Cutting an acyclic C₁₄H₁₆ non-Kekulé diradical into fragments: lower bounds in the Hubbard model

The molecule is C₁₄H₁₆, with the SMILES [CH2]C=CC(C=CC([CH2])=C)=CC(=C)C=C. Its 14 carbons, numbered in that order, have one π orbital each, and the 13 bonds are 1–2–…–8, 10–11–12, 13–14, 4–10, 7–9 and 11–13. The Hamiltonian is H = −t Σ hᵢⱼ + U Σ nᵢ↑nᵢ↓, where hᵢⱼ = Σσ (c†ᵢσ cⱼσ + h.c.) hops along a bond. Here t = 1 and U = 4, so energies are in units of t.

We bound E₀, the lowest energy of this finite lattice model with 14 π electrons, using interacting pieces of at most five atoms.

Bounds are rounded outwards (lower ones down, upper ones up, after a tiny safety margin that can shift even round values). Gaps and percentages come from the printed numbers.

From above, the best determinant found, which breaks spin symmetry with |n↑ − n↓| up to 0.89, gives −6.035 and a matrix-product state of bond dimension 200 gives E₀ ≤ −7.368, with a hopping energy of −12.4. For a lower bound, put xᵢ = nᵢ − 1 and qᵢ = xᵢ²/2. Since Σxᵢ = 0, the on-site terms equal 4Σqᵢ. If H is cut into pieces, E₀ is at least the sum of their lowest eigenvalues, each taken over all electron numbers N and spins S (Anderson's bound).

Start with the bonds. Each term is shared equally among those of the 13 pieces that contain it. Like pieces share a row.

piece | how many | N, S | energy ≥
−h₁₂ + 4q₁ + 2q₂ | 2 | 2, 0 | −1.0001
−h₂₃ + 2(q₂ + q₃) | 2 | 2, 0 | −1.2361
−h₃₄ + 2q₃ + (4/3)q₄ | 6 | 2, 0 | −1.3334
−h₇₈ + (4/3)q₇ + 4q₈ | 3 | 2, 0 | −1.0704

So E₀ ≥ −2×1.0001 − 2×1.2361 − 6×1.3334 − 3×1.0704 = −15.6840. The pieces' ground states disagree: ⟨q₁₃⟩ is 0.100 in {13, 14} but 0.154 in {11, 13} (the symmetry-averaged trial state has 0.097). Moving a little of a term to the piece where it contributes the higher energy raises the sum.

The next table tunes the shares, then adds a free-electron piece that spans the whole graph (its minimum is −Σ|one-electron levels|), and then lets overlapping pieces trade terms Sᵢ·Sⱼ, xᵢxⱼ and longer hops that cancel in the sum. A piece that lies inside a larger one is dropped.

pieces | how many | atoms in each | equal | tuned | free piece | trades | gap/hopping energy | seconds
bonds | 13 | 2 | −15.684 | −15.530 | −12.501 | −12.501 | 41% | 0.8
stars (an atom and its neighbours) | 9 | 3–4 | −9.549 | −8.282 | −8.282 | −8.166 | 6.4% | 1.5
connected triples | 15 | 3 | −10.472 | −9.418 | −9.377 | −9.286 | 15% | 1.5
connected sets of four | 17 | 4 | −10.245 | −8.123 | −8.123 | −7.872 | 4.1% | 4.7
bonds with all their neighbours | 8 | 4–5 | −9.312 | −7.875 | −7.875 | −7.725 | 2.9% | 4.2

For the bonds with all their neighbours, the three steps remove 74%, 0% and 8% of the equal shares' gap.

Here is a whole certificate on the bonds with all their neighbours, with the shares from the column “tuned” rounded. A piece's slack is its mean in the trial state less its bound.

piece | copies | N, S | energy ≥ | slack
−(h₁₂ + h₂₃) − 0.32h₃₄ + 4(q₁ + q₂) + 3.29q₃ − 0.29q₄ | 1 | 3, 1/2 or 5, 1/2 | −1.485 | 0.079
0.01(q₃ + q₄) | 1 | 2, 0 or 2, 1 | −0.001 | 0.003
−0.47h₃₄ − 0.85h₄₅ − 0.49h₄,₁₀ − 0.57h₅₆ + 0.45q₃ + 3.24q₄ + 4.32q₅ + 0.39q₆ + 0.54q₁₀ | 1 | 5, 1/2 | −1.442 | 0.199
−0.21h₃₄ − 0.15h₄₅ − 0.29h₄,₁₀ − 0.08h₁₀,₁₁ + 0.25q₃ + 1.23q₄ + 0.1q₅ + 1.02q₁₀ − 0.07q₁₁ | 1 | 5, 1/2 | −0.440 | 0.071
−0.01h₅₆ + 0.03q₅ + 0.01q₆ | 1 | 2, 0 | −0.013 | 0.005
−0.22h₄,₁₀ − 0.64h₁₀,₁₁ − 0.59h₁₁,₁₂ − 0.26h₁₁,₁₃ − 0.19q₄ + 2.54q₁₀ + 2.15q₁₁ + 2.35q₁₂ + 0.2q₁₃ | 1 | 5, 1/2 | −1.008 | 0.092
−0.42h₅₆ − (h₆₇ + h₇₈ + h₇₉) − 0.45q₅ + 3.6q₆ + 4(q₇ + q₈ + q₉) | 1 | 5, 1/2 | −1.972 | 0.046
−0.28h₁₀,₁₁ − 0.41h₁₁,₁₂ − 0.74h₁₁,₁₃ − h₁₃,₁₄ − 0.1q₁₀ + 1.92q₁₁ + 1.65q₁₂ + 3.8q₁₃ + 4q₁₄ | 1 | 5, 1/2 | −1.525 | 0.023

So E₀ ≥ −1.485 − 0.001 − 1.442 − 0.440 − 0.013 − 1.008 − 1.972 − 1.525 = −7.886. The slacks add up to 0.518, which is this certificate's gap, and 38% of that lies in the piece on {3, 4, 5, 6, 10}. The best entry in the table of all the cuts gives −7.725 ≤ E₀ ≤ −7.368.